Frustrating spins 1/2 and 1 on an 8-site fragment of the face-centred cubic lattice

Sites 1, 5, 6, 8 have spin s = 1; sites 2, 3, 4, 7 have spin s = 1/2. H = Σ J Sᵢ·Sⱼ over 16 bonds:
J = 2 on 1–2, 2–3, 2–4, 2–5, 2–6, 3–7, 4–7, 7–8
J = −1 on 3–5, 4–6, 5–6
J = x on 3–4, 3–8, 4–8, 5–8, 6–8
As x rises from 0, bound the first point x* at which the ground state's total spin changes.

Bounds are rounded outwards (lower ones down, upper ones up), and the intercepts and slopes of the states' lines are rounded up. Percentages come from the printed bounds.

Write H = A + xB. For x ≤ 0, Lieb–Mattis applies to the sublattices {1,3,4,5,6,8} and {2,7}, of spins 4×1 + 2×1/2 = 5 and 2×1/2 = 1, so S = 4. Let E be the lowest energy with S = 4, and F that of the other 6 sectors. Certified diagonalization (<0.1 s) gives, at x = 0:
S | multiplets | energy ≥ | slope ⟨B⟩ ≤
0 | 30 | −6.096 | −3.152
1 | 72 | −7.387 | −1.385
2 | 76 | −8.409 | −0.602
3 | 52 | −9.302 | −0.145
4 | 24 | −9.871 | 3.001
5 | 7 | −5.047 | 3.167
6 | 1 | 3.999 | 3.251

Split B into solvable pieces, with S(…) summing spins:
  0.5 S(3,4,8)² ≥ 0
  S₈·S(5,6) ≥ −1×(2 + 1) = −3
Subtract the squares' s(s+1) terms, 1×0.75 + 0.5×2 = 1.75. So B ≥ −3 − 1.75 = −4.75. By Weyl, F ≥ −9.302 − 4.75x while E's state at x = 0 gives E ≤ −9.87 + 3.001x, so x* ≥ 0.568/7.751 ≥ 0.0732.

E and F are concave, so they lie above their chords and below their states' lines ⟨A⟩ + x⟨B⟩. The spin holds while one of E's lines is under F's chords, and has changed once one of F's lines is under E's chords. A coarse scan first finds the spin changed at x = 0.5, so start there.
x = 0.5: E ≥ −8.436 with line −9.764 + 2.66x, and F ≥ −9.894 (S = 3) with line −9.012 − 1.762x.
  −9.87 + 3.001x minus F's chord is −0.568 at 0 and 1.5245 at 0.5, so x* ≥ 0.5×0.568/2.0925 ≥ 0.135.
  −9.012 − 1.762x minus E's chord is 0.859 at 0 and −1.457 at 0.5, so x* ≤ 0.5×0.859/2.316 ≤ 0.186.
x = 0.15: E ≥ −9.425 with line −9.866 + 2.944x, and F ≥ −9.406 (S = 3) with line −9.252 − 1.017x.
  [0, 0.15] is safe: at worst, at 0.15, −9.424 < −9.406.
  −9.866 + 2.944x minus F's chord is −0.0184 at 0.15 and 1.5 at 0.5, so x* ≥ 0.15 + 0.35×0.0184/1.5184 ≥ 0.1542.
  −9.252 − 1.017x minus E's chord is 0.02045 at 0.15 and −1.3245 at 0.5, so x* ≤ 0.15 + 0.35×0.02045/1.34495 ≤ 0.1554.
x = 0.156: E ≥ −9.407 with line −9.8656 + 2.9404x, and F ≥ −9.4116 (S = 3) with line −9.2503 − 1.0334x.
  −9.8656 + 2.9404x minus F's chord is −0.01854 at 0.15 and 0.0047024 at 0.156, so x* ≥ 0.15 + 0.006×0.01854/0.0232424 ≥ 0.1547.
  −9.2503 − 1.0334x minus E's chord is 0.01969 at 0.15 and −0.0045104 at 0.156, so x* ≤ 0.15 + 0.006×0.01969/0.0242004 ≤ 0.1549.

So 0.1547 ≤ x* ≤ 0.1549. The width is 0.13% of the lower end, and Weyl's bound reached 47% of that end. To first order in x, S = 3 would cross at (−9.302 + 9.871)/(3.001 + 0.145) ≈ 0.181. Classical spins start to cant near 0.146. Further diagonalization finds a ground state with S = 3 at x = 0.156 and 0.5; S = 2 at x = 1, 1.5, 2, 3, 5 and 10.